Effective mass along ∇y from the ground state's density, in a rectangular lattice with plane group pg

In the infinite continuum, H = −∇² + (∇²√ρ)/√ρ has ground state √ρ, where

ρ = 1 + 0.5 C₁ − 0.4 C₂ − 0.5 C₃
C₁ = sin x sin y
C₂ = sin x cos y
C₃ = cos x sin 2y

The coordinates are the phases of the reciprocal basis vectors, in which ∇² = ∂x² + 0.5∂y². For small k along ∇y the lowest band is φ|k|². Bound φ = m/m*, which is also a mean-field condensate's superfluid fraction at this density.

Bounds are rounded outwards (lower ones down, upper ones up). Percentages come from the printed numbers.

For periodic u, the state √ρ exp(iκ(y + u)) has energy κ²J, where J = ⟨ρ|∇(y + u)|²⟩ is a mean over the cell. The best u is exact to order κ², so φ = min J/0.5. Subdividing the cell proves 0.18 ≤ ρ ≤ 1.82, so φ ≥ 0.18. By Cauchy–Schwarz, any conserved current also gives a lower bound. A uniform one gives φ ≥ 1/⟨1/ρ⟩ ≥ 0.79, and straight streamlines (Leggett) the mean of each line's harmonic mean, φ ≥ 0.79. At fixed y, ρ averages to 1, so no u(y) improves on φ ≤ 1.

Any u has a residual r = ∇·ρ∇(y + u), and correcting it would lower J by exactly ⟨r (−∇·ρ∇)⁻¹ r⟩. Replacing ρ there by its extremes puts the minimum between J − R/0.18 and J − R/1.82, where R = ⟨r (−∇²)⁻¹ r⟩. These 14 waves are needed, with −∇²f = tf:

wave | t | mean square
f₁ = sin x sin y | 1.5 | 1/4
f₂ = sin x cos y | 1.5 | 1/4
f₃ = cos x cos 2y | 3 | 1/4
f₄ = cos 2y | 2 | 1/2
f₅ = sin 2y | 2 | 1/2
f₆ = cos 2x | 4 | 1/2
f₇ = sin 2x sin y | 4.5 | 1/4
f₈ = sin 2x cos y | 4.5 | 1/4
f₉ = cos 2x cos 2y | 6 | 1/4
f₁₀ = cos 2x sin 2y | 6 | 1/4
f₁₁ = sin 4y | 8 | 1/2
f₁₂ = sin 2x sin 3y | 8.5 | 1/4
f₁₃ = sin 2x cos 3y | 8.5 | 1/4
f₁₄ = cos 2x sin 4y | 12 | 1/4

∇y·∇C₁ = 0.5 f₂, ∇y·∇C₂ = −0.5 f₁ and ∇y·∇C₃ = f₃. So u = 0 has r = 0.2 f₁ + 0.25 f₂ − 0.5 f₃ and R = 0.2²×(1/4)/1.5 + 0.25²×(1/4)/1.5 + 0.5²×(1/4)/3 ≈ 0.03792, giving 0.578 ≤ φ ≤ 0.959, which gains nothing from below. Next vary u in f₁, f₂ and f₃.

−∇·(C₁∇f₁) = −(1/4) f₄ − (1/2) f₆ + (3/4) f₉
−∇·(C₂∇f₁) = (1/4) f₅ − (3/4) f₁₀
−∇·(C₃∇f₁) = (3/8) f₈ − (7/8) f₁₃
−∇·(C₁∇f₂) = (1/4) f₅ − (3/4) f₁₀
−∇·(C₂∇f₂) = (1/4) f₄ − (1/2) f₆ − (3/4) f₉
−∇·(C₃∇f₂) = (3/8) f₇ + (7/8) f₁₂
−∇·(C₁∇f₃) = −(3/4) f₇ + (5/4) f₁₂
−∇·(C₂∇f₃) = (3/4) f₈ + (5/4) f₁₃
−∇·(C₃∇f₃) = f₁₁ + (3/2) f₁₄

With coefficients c₁, c₂ and c₃, J = 0.5 − 0.1 c₁ − 0.125 c₂ + 0.25 c₃ + 0.375 c₁² + 0.375 c₂² + 0.75 c₃². Near its minimum, u = 0.13 f₁ + 0.17 f₂ − 0.17 f₃ has J ≈ 0.4621 and
r = 0.005 f₁ − 0.005 f₂ + 0.01 f₃ + 0.03325 f₄ − 0.00825 f₅ − 0.0015 f₆ − 0.031875 f₇ − 0.026625 f₈ − 0.09975 f₉ + 0.02475 f₁₀ − 0.085 f₁₁ + 0.180625 f₁₂ − 0.141875 f₁₃ − 0.1275 f₁₄.
Then R ≈ 0.00319 (its largest parts being 30% from f₁₂, 19% from f₁₃ and 14% from f₁₁), so 0.888 ≤ φ ≤ 0.921. The best u has the symmetry of ∇y·∇ρ, and all such waves up to a cutoff give:

symmetrized waves in u | J/0.5 ≤ | φ ≥ | φ ≤ | width/(1 − φ) | time
7 with t ≤ 3 | 0.924 | 0.891 | 0.921 | 36% | 1 ms
18 with t ≤ 8.5 | 0.9179 | 0.9103 | 0.9172 | 8.2% | 0.9 ms
42 with t ≤ 18 | 0.9166 | 0.9149 | 0.9165 | 1.9% | 1 ms
94 with t ≤ 41.5 | 0.916204 | 0.916159 | 0.916200 | 0.049% | 6 ms
209 with t ≤ 96 | 0.91619070 | 0.91619008 | 0.91619064 | 0.00067% | 4 ms

So 1.09147589 ≤ m*/m ≤ 1.09147657. Second order in ρ − 1 gives 1 − 0.03792/0.5, which is provably too high, by about 9.5% of 1 − φ. Along ∇x, φ lies in [0.8973, 0.8974], so that direction is heavier.

Changing the modulation gives:

ρ | second order | certified φ
1 + 0.25 C₁ − 0.2 C₂ − 0.25 C₃ | 0.9810 | [0.9806, 0.9807]
1 − 0.4 C₂ − 0.5 C₃ | 0.9450 | [0.9415, 0.9416]
1 + 0.5 C₁ − 0.5 C₃ | 0.9375 | [0.9326, 0.9327]
1 + 0.5 C₁ − 0.4 C₂ | 0.9658 | [0.9641, 0.9642]